Ground-state bootstrap of an anharmonic well in a magnetic field

A spinless particle of unit mass and charge moves in ℝ², with ħ = 1, in a uniform field B = 1 across the plane. H = ½(p − A)² + V, with A = ½B(−y, x) and
  V = (x² + y²) + 0.1(x² + y²)² − 0.5x²y² + 0.1(x² + y²)³ − 0.25(x³ − 3xy²).
Bound the ground energy E₀ on both sides.

Bounds, including those on V and trial energies, are rounded outwards (lower ones down, upper ones up). Widths and growth factors come from the printed numbers.

Expanded,
  H = 0.5p_x² + 0.5p_y² − 0.5xp_y + 0.5yp_x + 0.1x⁶ + 0.3x⁴y² + 0.3x²y⁴ + 0.1y⁶ + 0.1x⁴ − 0.3x²y² + 0.1y⁴ − 0.25x³ + 0.75xy² + 1.125x² + 1.125y².
Means are averaged over the symmetry y → −y with complex conjugation. The equations of motion are
  i[H, x] = p_x + 0.5y
  i[H, y] = p_y − 0.5x
  i[H, p_x] = 0.5p_y − 0.6x⁵ − 1.2x³y² − 0.6xy⁴ − 0.4x³ + 0.6xy² + 0.75x² − 0.75y² − 2.25x
  i[H, p_y] = −0.5p_x − 0.6x⁴y − 1.2x²y³ − 0.6y⁵ + 0.6x²y − 0.4y³ − 1.5xy − 2.25y
and stationarity gives
  O = y: ⟨p_y⟩ − 0.5⟨x⟩ = 0
  O = p_x: 0.5⟨p_y⟩ − 0.6⟨x⁵⟩ − 1.2⟨x³y²⟩ − 0.6⟨xy⁴⟩ − 0.4⟨x³⟩ + 0.6⟨xy²⟩ + 0.75⟨x²⟩ − 0.75⟨y²⟩ − 2.25⟨x⟩ = 0
  O = xy: ⟨xp_y⟩ + ⟨yp_x⟩ − 0.5⟨x²⟩ + 0.5⟨y²⟩ = 0
  O = xp_x: ⟨p_x²⟩ + 0.5⟨xp_y⟩ + 0.5⟨yp_x⟩ − 0.6⟨x⁶⟩ − 1.2⟨x⁴y²⟩ − 0.6⟨x²y⁴⟩ − 0.4⟨x⁴⟩ + 0.6⟨x²y²⟩ + 0.75⟨x³⟩ − 0.75⟨xy²⟩ − 2.25⟨x²⟩ = 0
  O = yp_y: ⟨p_y²⟩ − 0.5⟨xp_y⟩ − 0.5⟨yp_x⟩ − 0.6⟨x⁴y²⟩ − 1.2⟨x²y⁴⟩ − 0.6⟨y⁶⟩ + 0.6⟨x²y²⟩ − 0.4⟨y⁴⟩ − 1.5⟨xy²⟩ − 2.25⟨y²⟩ = 0
No operator lowers the ground energy, so ⟨O†[H, O]⟩ ≥ 0:
  O = x − iy: −⟨xp_y⟩ + ⟨yp_x⟩ + 0.5⟨x²⟩ + 0.5⟨y²⟩ + 1 ≥ 0
  O = p_x + ip_y: −0.5⟨p_x²⟩ − 0.5⟨p_y²⟩ + 0.6⟨x⁵p_y⟩ − 0.6⟨x⁴yp_x⟩ + 1.2⟨x³y²p_y⟩ − 1.2⟨x²y³p_x⟩ + 0.6⟨xy⁴p_y⟩ − 0.6⟨y⁵p_x⟩ + 0.4⟨x³p_y⟩ + 0.6⟨x²yp_x⟩ − 0.6⟨xy²p_y⟩ − 0.4⟨y³p_x⟩ − 0.75⟨x²p_y⟩ − 1.5⟨xyp_x⟩ + 0.75⟨y²p_y⟩ + 2.25⟨xp_y⟩ − 2.25⟨yp_x⟩ + 1.8⟨x⁴⟩ + 3.6⟨x²y²⟩ + 1.8⟨y⁴⟩ + 0.3⟨x²⟩ + 0.3⟨y²⟩ + 2.25 ≥ 0
  O = p_x − ip_y: 0.5⟨p_x²⟩ + 0.5⟨p_y²⟩ − 0.6⟨x⁵p_y⟩ + 0.6⟨x⁴yp_x⟩ − 1.2⟨x³y²p_y⟩ + 1.2⟨x²y³p_x⟩ − 0.6⟨xy⁴p_y⟩ + 0.6⟨y⁵p_x⟩ − 0.4⟨x³p_y⟩ − 0.6⟨x²yp_x⟩ + 0.6⟨xy²p_y⟩ + 0.4⟨y³p_x⟩ + 0.75⟨x²p_y⟩ + 1.5⟨xyp_x⟩ − 0.75⟨y²p_y⟩ − 2.25⟨xp_y⟩ + 2.25⟨yp_x⟩ + 1.8⟨x⁴⟩ + 3.6⟨x²y²⟩ + 1.8⟨y⁴⟩ + 0.3⟨x²⟩ + 0.3⟨y²⟩ + 2.25 ≥ 0
  O = p_x − ix: −⟨p_x²⟩ + 0.5⟨xp_y⟩ − 0.5⟨yp_x⟩ − 0.6⟨x⁶⟩ − 1.2⟨x⁴y²⟩ − 0.6⟨x²y⁴⟩ + 1.1⟨x⁴⟩ + 2.4⟨x²y²⟩ + 0.3⟨y⁴⟩ + 0.75⟨x³⟩ − 0.75⟨xy²⟩ − 1.65⟨x²⟩ − 0.3⟨y²⟩ − 0.75⟨x⟩ + 1.625 ≥ 0
  O = p_y − iy: −⟨p_y²⟩ + 0.5⟨xp_y⟩ − 0.5⟨yp_x⟩ − 0.6⟨x⁴y²⟩ − 1.2⟨x²y⁴⟩ − 0.6⟨y⁶⟩ + 0.3⟨x⁴⟩ + 2.4⟨x²y²⟩ + 1.1⟨y⁴⟩ − 1.5⟨xy²⟩ − 0.3⟨x²⟩ − 1.65⟨y²⟩ + 0.75⟨x⟩ + 1.625 ≥ 0
Products of x and p are Weyl-ordered.

The lowest Landau level and V ≥ −0.001, which a sum of squares proves, give E₀ ≥ 0.499.

By themselves, squares O†O with O above weight 3 add nothing, since their leading terms can't cancel. They count in the rows that impose both ⟨O†O⟩ ≥ 0 and ⟨O†[H, O]⟩ ≥ 0. The weights are 1 for x and y and 3 for each momentum. The table has the least and greatest ⟨H⟩ that the constraints allow, for all O up to a weight, from exactly checked semidefinite duals. The width between them is relative to E₀ − min V ≈ 1.64.

constraints | free moments | lower | upper | width | seconds
squares only | 27 | 1.608 | none | — | 0.02
both, weight 3 | 27 | 1.608 | 1.82 | 0.13 | 0.06
both, weight 4 | 48 | 1.6304 | 1.6449 | 0.0088 | 0.2
both, weight 5 | 76 | 1.63582 | 1.63640 | 3.5×10⁻⁴ | 0.7
both, weight 6 | 106 | 1.6359536 | 1.6359653 | 7.1×10⁻⁶ | 3
both, weight 7 | 148 | 1.63595735 | 1.63595738 | 1.8×10⁻⁸ | 12

A trial state with 46 oscillator states a mode gives E₀ ≤ 1.63595737. With constraints left out at weight 4, each bound's distance from the opposite end of the best interval, [1.63595735, 1.63595737], grows by the factor in brackets:

restriction | lower | upper
momenta appear in no product | 1.609 (×4.9) | 1.78 (×16)
no O above weight 3 mixes variables | 1.609 (×4.9) | 1.724 (×9.8)
⟨O†[H, O]⟩ ≥ 0 only to weight 3, stationarity kept | 1.610 (×4.7) | 1.646 (×1.1)
⟨O†O⟩ only to weight 3 | 1.608 (×5.0) | 1.80 (×18)

With ⟨H⟩ at most the trial state's energy, the constraints bound other means, beside uncertified values.

mean of | certified at weight 4 | an optimum with squares only
L = xp_y − yp_x | [−0.0012, 0.0062] | 0.0033
x² + y² | [0.547, 0.559] | 0.57
x | [−0.0061, 0.0007] | −0.0042
x² − y² | [−0.0050, 0.0043] | −0.00034
(x² + y²)² | [0.581, 0.616] | 0.64

The trial states (x + iy)ᵐ exp(−(x² + y²)/4v) have energies
  m = 0: 0.25/v + 2.25v + 0.3v² + 4.8v³ ≤ 1.650 at v = 0.27
  m = 1: 0.5/v − 0.5 + 4.5v + 0.9v² + 19.2v³ ≤ 2.981 at v = 0.24
At B = 0, weight 4 and a trial state put the ground energy in [1.5596, 1.5660], so the diamagnetic shift is in [0.06995, 0.07636]. In other fields, at weight 4:

B | E₀ | ⟨xp_y − yp_x⟩
0.5 | [1.577, 1.593] | [−0.0024, 0.0060]
1.5 | [1.715, 1.730] | [−0.001, 0.012]
2 | [1.830, 1.843] | [0.0008, 0.015]